The order of 3 forms of C₆H₈N₂, by two-sided energy bounds

A. 2-Aminoaniline, C₆H₈N₂, is the planar ring C(NH₂)–C(NH₂)–CH–CH–CH–CH, numbered 1 to 6 in that order, with N7 on C1 and N8 on C2. The ring atoms lie on a circle in the yz plane, with z pointing from its centre to the middle of C1–C2 and numbers increasing from +z towards +y, and outside bonds are radial (120° angles within substituents). Its bonds, and their symmetric copies, are C1–C2 = 1.43, C2–C3 = 1.40, C3–C4 = 1.40, C4–C5 = 1.39, C1–N7 = 1.39, N–H = 1.01 and C–H = 1.09 Å. Its state is the lowest ¹A₁ in C₂v, from π₁² π₂² π₃² π₄² π₅².
B. 3-Aminoaniline, C₆H₈N₂, is the planar ring C(NH₂)–CH–C(NH₂)–CH–CH–CH, numbered 1 to 6 in that order, with N7 on C1 and N8 on C3. The ring atoms lie on a circle in the yz plane, with z pointing from its centre to C2 and numbers increasing from +z towards +y, and outside bonds are radial (120° angles within substituents). Its bonds, and their symmetric copies, are C1–C2 = 1.41, C3–C4 = 1.41, C4–C5 = 1.39, C1–N7 = 1.38, N–H = 1.01 and C–H = 1.09 Å. Its state is the lowest ¹A₁ in C₂v, from π₁² π₂² π₃² π₄² π₅².
C. 4-Aminoaniline, C₆H₈N₂, is the planar ring C(NH₂)–CH–CH–C(NH₂)–CH–CH, numbered 1 to 6 in that order, with N7 on C1 and N8 on C4. The ring atoms lie on a circle in the yz plane, with z pointing from its centre to C1 and numbers increasing from +z towards +y, and outside bonds are radial (120° angles within substituents). Its bonds, and their symmetric copies, are C1–C2 = 1.41, C2–C3 = 1.40, C1–N7 = 1.39, N–H = 1.01 and C–H = 1.09 Å. Its state is the lowest ¹Ag in D₂h, from π₁² π₂² π₃² π₄² π₅².

At each geometry Ĥ is the Coulomb Hamiltonian of 10 π electrons (48 more are frozen) in 8 orbitals: the highest occupied π orbitals of restricted Hartree–Fock in cc-pVDZ, and the virtual combinations that complete the STO-3G π space by largest overlap. Its rounded integrals define a finite-basis problem, not the continuum one. Bound the energy differences, in mEh, from k Lanczos steps on each Hartree–Fock (HF) determinant. Bounds are rounded outwards. Widths are taken from the printed bounds; other table entries, intermediate steps and diagnostics use unrounded values.

As exceptions, Ritz differences, bounds on differences and percentages based on them come from bounds that are already rounded. The percentage after “at least” is rounded down.

Count each spectrum from its own HF energy (−340.774 Eh for A), so that the first Lanczos element is a₁ = 0. Later diagonal elements are a_k, and off-diagonal ones b_k. β is the second level rounded down, proved by an untimed Cholesky factorization of the whole matrix with its lowest state lifted. Percentages are the largest uncertified weights of excitations.
form | HF energy | states | second level | β | largest part of b₁² | b₁ | a₂ | b₂
A | 0 | 600 | 48% π₅ → π₆ | 172 | 13% π₄ π₅ → π₆ π₇ | 227.95 | 885.64 | 404.90
B | −14.20907 | 606 | 60% π₅ → π₇ | 273 | 11% π₄ π₅ → π₆ π₇ | 220.69 | 928.81 | 407.97
C | −2.78743 | 320 | 25% π₅ → π₈ | 295 | 15% π₄ π₅ → π₆ π₇ | 227.71 | 880.23 | 406.99

The lowest Ritz value U is an upper bound, and Temple's U − σ²/(β − U) a lower one. Lehmann's, the best from the same moments, is the lowest level after adding the diagonal element that makes β an eigenvalue. Take k = 2. For B, U = 928.81/2 − √(928.81²/4 + 220.69²) ≈ −49.77, with the residual σ = 407.97×49.77/√(220.69² + 49.77²) = 89.75, so Temple gives −49.77 − 89.75²/322.77 ≈ −74.8. Lehmann's extra element is 273 + 407.97²/(928.81 − 273 + 220.69²/273) = 472.5, which gives −70.4. For C, U = 880.23/2 − √(880.23²/4 + 227.71²) ≈ −55.42, with the residual σ = 406.99×55.42/√(227.71² + 55.42²) = 96.24, so Temple gives −55.42 − 96.24²/350.42 ≈ −81.9. Lehmann's extra element is 295 + 406.99²/(880.23 − 295 + 227.71²/295) = 512.7, which gives −76.8.

To enclose the difference between C and B (uncertified, 4.987), start from that of the HF energies, add a bound on the first one's correlation energy, and subtract the opposite bound on the second's. The correlation energies shown use Lehmann's bound:
k | ms | correlation, B | correlation, C | Ritz difference (no bound) | Temple | Lehmann | width/difference
1 | 1 | [−178.5, 0] | [−175.8, 0] | 11.4 | [−164.4, 190.0] | [−164.4, 190.0] | 71
2 | 2 | [−70.4, −49.7] | [−76.8, −55.4] | 5.7 | [−20.8, 30.9] | [−15.7, 26.5] | 8.5
3 | 2 | [−61.7, −56.6] | [−68.1, −63.2] | 4.82 | [−2.8, 12.9] | [−0.1, 10.0] | 2.0
4 | 3 | [−59.7, −58.4] | [−66.2, −65.0] | 4.82 | [3.0, 7.0] | [3.6, 6.2] | 0.52
6 | 4 | [−59.11, −58.98] | [−65.541, −65.485] | 4.92 | [4.837, 5.177] | [4.860, 5.047] | 0.037
8 | 4 | [−59.074, −59.059] | [−65.509, −65.504] | 4.98 | [4.968, 5.024] | [4.971, 4.992] | 0.0042
10 | 5 | [−59.072, −59.070] | [−65.507, −65.505] | 4.99 | [4.984, 4.993] | [4.984, 4.989] | 0.0010

Against the uncertified −59.07 and −65.51, the printed upper bounds at k = 4 are off by 0.67 and 0.51, which cancel to 0.16 in their difference. In the enclosure they add, along with Lehmann's 0.63 and 0.69, to 2.5 before its own rounding. The first row to prove that C lies above B is k = 4. Correlation within this space lowers the difference by at least 56%.

form | largest weights (uncertified) | correlation, k = 10 | above B | kJ/mol | CCSD(T), kJ/mol
A | 91% RHF and 1.7% π₄ π₅ → π₆ π₇ | [−64.952, −64.949] | [8.327, 8.333] | [21.86, 21.88] | 23.8
B | 92% RHF and 1.5% π₄ π₅ → π₆ π₇ | [−59.072, −59.070] | 0 | 0 | 0
C | 91% RHF and 2.0% π₄ π₅ → π₆ π₇ | [−65.507, −65.505] | [4.984, 4.989] | [13.08, 13.10] | 16.1

The last column, uncertified, correlates the valence electrons in all of cc-pVDZ. It puts C 23% above the middle of its interval, an effect of the small space that the bounds do not cover.